Moment hierarchy for the spin-1/2 Heisenberg model on the bilayer square lattice, J = (1, 0.5)

Spins 1/2 sit on the infinite bilayer square lattice. Its 2D cell has two sites (A1, A2), and A1(1,0) is A1 shifted by (1,0) cells. Each cell's five bonds form two symmetry classes:
class 1, J₁ = 1: A1–A1(1,0), A1–A1(0,1), A2–A2(1,0), A2–A2(0,1) (in a layer, making separate nets)
class 2, J₂ = 0.5: A1–A2 (rungs, making dimers)
H = Σ J Sᵢ·Sⱼ counts each bond once, with ħ = 1. Bound the ground-state energy per site, e.

Bounds and proved ranges are rounded outwards (lower ends down, upper ends up), and a tiny safety margin can shift even round values. Gaps and percentages come from the printed numbers.

Let c₁, c₂ be the means of ⟨S·S⟩ over each class. Then e = 2c₁ + 0.25 c₂. Squares give a first bound. Their four-spin terms cancel by S×S = iS, and an unbonded pair is given its extreme S·S.
Let S be A1's spin, and L₁ the sum over A1(1,0), A1(−1,0), A1(0,1), A1(0,−1) and L₂ the spin of A2. For U = −3.18 S − 0.5 L₁ − 0.23 L₂ + iS×(L₁ + 0.45 L₂) and V = 1.59 + S·(L₁ + 0.45 L₂),
  0 ≤ U†·U + V² = 10.1124 + 10.72 S·L₁ + 5.3463 S·L₂ + L₁² + 0.905 L₁·L₂ + 0.204775 L₂².
On average S·L₁ = 4c₁, S·L₂ = c₂, L₁² ≤ 6, L₁·L₂ ≤ 1 and L₂² = 0.75, so 42.88 c₁ + 5.3463 c₂ ≥ −2747357/160000.
Multiplying by 0.04664 gives e ≥ −0.80086 + R, with the remainder R = 0.00008 c₁ + 0.00065 c₂ (rounded away from zero). Since c₁ ≥ −3/4 and c₂ ≥ −3/4, R ≥ −0.00055. So e ≥ −0.8015.

Any state bounds e from above. These repeat a unit along the given cell vectors, perhaps with commuting or disjoint gates on top, so that interval arithmetic can evaluate them on the infinite lattice.
optimized unit | repeated by | e ≤
four unentangled spins | (1,1) (1,−1) | −0.5625 + 10⁻⁶
four spins with 10 commuting gates exp(−iθSᶻSᶻ), one a bond, in local axes | (1,1) (1,−1) | −0.6931
two 12-site clusters | (4,0) (1,3) | −0.6628
one 16-site cluster joined by four 4-site gates | (2,2) (2,−2) | −0.7074

The matrix ⟨P†Q⟩ over any list of operators is positive semidefinite in every state. A ground state averaged over symmetries keeps its energy, so entries can be equated under translations and 16 point operations, and many vanish or coincide by spin symmetries and time reversal. Optimizing over the remaining entries, or moments, is a semidefinite program, whose dual certificate is verified in interval arithmetic. The list is centred on A1, with 1 included, and reach is the sum of an operator's sites' distances from the centre, in bonds. For example, with A1, A1(1,0), A2 as sites 0 to 2, the matrix's real part, summed over components, includes
P \ Q | S₀ | S₁ | S₂ | iS₀×S₁ | iS₀×S₂
S₀ | 3/4 | c₁ | c₂ | −c₁ | −c₂
S₁ | c₁ | 3/4 | ⟨S₁·S₂⟩ | c₁ | 0
S₂ | c₂ | ⟨S₁·S₂⟩ | 3/4 | 0 | c₂
iS₀×S₁ | −c₁ | c₁ | 0 | 3/8 − (1/2)c₁ | (1/2)⟨S₁·S₂⟩
iS₀×S₂ | −c₂ | 0 | c₂ | (1/2)⟨S₁·S₂⟩ | 3/8 − (1/2)c₂

rung | operators added (how many) | moments | e ≥ | relative gap to −0.7074 | uncertified c₁, c₂ | seconds
1 | Sᵢ to reach 1 (6) | 5 | −1.6876 | 139% | −0.75, −0.75 | <0.1
2 | Sᵢ to reach 5 (102) | 65 | −1.6876 | 139% | −0.75, −0.75 | <0.1
3 | Sᵢ·Sⱼ on bonds to reach 7 (125) | 194 | −1.0933 | 55% | −0.49, −0.49 | 0.3
4 | Sᵢ×Sⱼ on bonds to reach 5 (65) | 326 | −0.7526 | 6.4% | −0.35, −0.25 | 0.8
5 | rank-2 SᵢSⱼ on bonds to reach 7 (125) | 448 | −0.7526 | 6.4% | −0.35, −0.25 | 1
6 | products of spins two steps apart to reach 2 (66) | 903 | −0.7414 | 4.8% | −0.34, −0.24 | 2
7 | three-spin products to reach 3 (120) | 1323 | −0.7369 | 4.2% | −0.34, −0.24 | 5
8 | Sᵢ·Sⱼ on bonds to reach 13 (425); Sᵢ×Sⱼ on bonds to reach 11 (305); rank-2 SᵢSⱼ on bonds to reach 13 (425) | 3037 | −0.7329 | 3.6% | −0.34, −0.24 | 82
Rank 2 is the symmetric traceless part of the tensor product, and pairs two steps apart get all three products. Three-spin products live on connected triples, as Sᵢ(Sⱼ·Sₖ) and Sᵢ·(Sⱼ×Sₖ). The levels of a three-arm star require 2c₁ + c₂ ≥ −1.25, but rungs 1, 2 and 3 have −2.25, −2.25 and −1.47. Rung 4 has −0.95.

Starting from rung 7's −0.7369, each group of operators is either dropped or extended by one shell, and the extensions' gains were used to choose rung 8:
operators | e ≥ if dropped | next reach (how many) | moments | e ≥ if extended
Sᵢ | −0.7501 | 6 (146) | 1548 | −0.7363
Sᵢ·Sⱼ on bonds | −0.7370 | 9 (205) | 1482 | −0.7369
Sᵢ×Sⱼ on bonds | −0.7486 | 7 (125) | 1323 | −0.7349
rank-2 SᵢSⱼ on bonds | −0.7369 | 9 (205) | 1796 | −0.7369
products of spins two steps apart | −0.7399 | 4 (276) | 1953 | −0.7352
three-spin products | −0.7414 | 4 (152) | 1584 | −0.7366
Dropping Sᵢ costs most, 0.0132 or 45% of that rung's gap. Of the extensions that were run, that of Sᵢ×Sⱼ on bonds gains most, 0.002 or 6.8% of that rung's gap. Adding Sᵢ·Sⱼ on bonds gained 0.5943 at first, but only 0.0001 of that is lost by dropping them now.

Rung 8 raises the −0.8015 worked out above to −0.7329, with a separate certificate that isn't printed. So −0.7329 ≤ e ≤ −0.7074, which is 0.1449 to 0.1704 below the unentangled state's −0.5625. Quantum Monte Carlo on 968 sites at temperature 1/40 gives an uncertified −0.7156 ± 0.0001, 68% of the way from the lower bound to the upper. Minimizing and maximizing a mean under rung 7 and e ≤ −0.7074 bounds it too.
symmetry-averaged mean | rung 8, uncertified | best trial state | proved range
c₁ | −0.336 | −0.326 | −0.348 to −0.305
c₂ | −0.240 | −0.223 | −0.386 to −0.050
S·S on A1–A1(1,1) (2 steps) | 0.211 | not run | 0.153 to 0.242
S·S on A1–A2(1,0) (2 steps) | 0.189 | not run | 0.034 to 0.239
S·S on A1–A2(1,1) (3 steps) | −0.185 | not run | −0.274 to −0.013
S·S on A1–A1(2,1) (3 steps) | −0.184 | not run | −0.260 to −0.074
S·S on A1–A2(2,1) (4 steps) | 0.175 | not run | not run

At other values of J₂, rung 7 and a state with commuting gates, its repeating unit and angles chosen afresh for each row, give these bounds, beside the rung's uncertified means:
J₂ | e ≥ | e ≤ | relative gap | c₁ | c₂ | S·S on A1–A1(1,1)
−0.1 | −0.6987 | −0.6488 | 7.7% | −0.35 | 0.11 | 0.21
0.1 | −0.6988 | −0.6490 | 7.7% | −0.35 | −0.12 | 0.21
0.3 | −0.7151 | −0.6699 | 6.7% | −0.34 | −0.19 | 0.21
0.7 | −0.7629 | −0.7187 | 6.1% | −0.33 | −0.28 | 0.21
0.9 | −0.7925 | −0.7467 | 6.1% | −0.33 | −0.31 | 0.21
1.3 | −0.8618 | −0.8102 | 6.4% | −0.31 | −0.38 | 0.20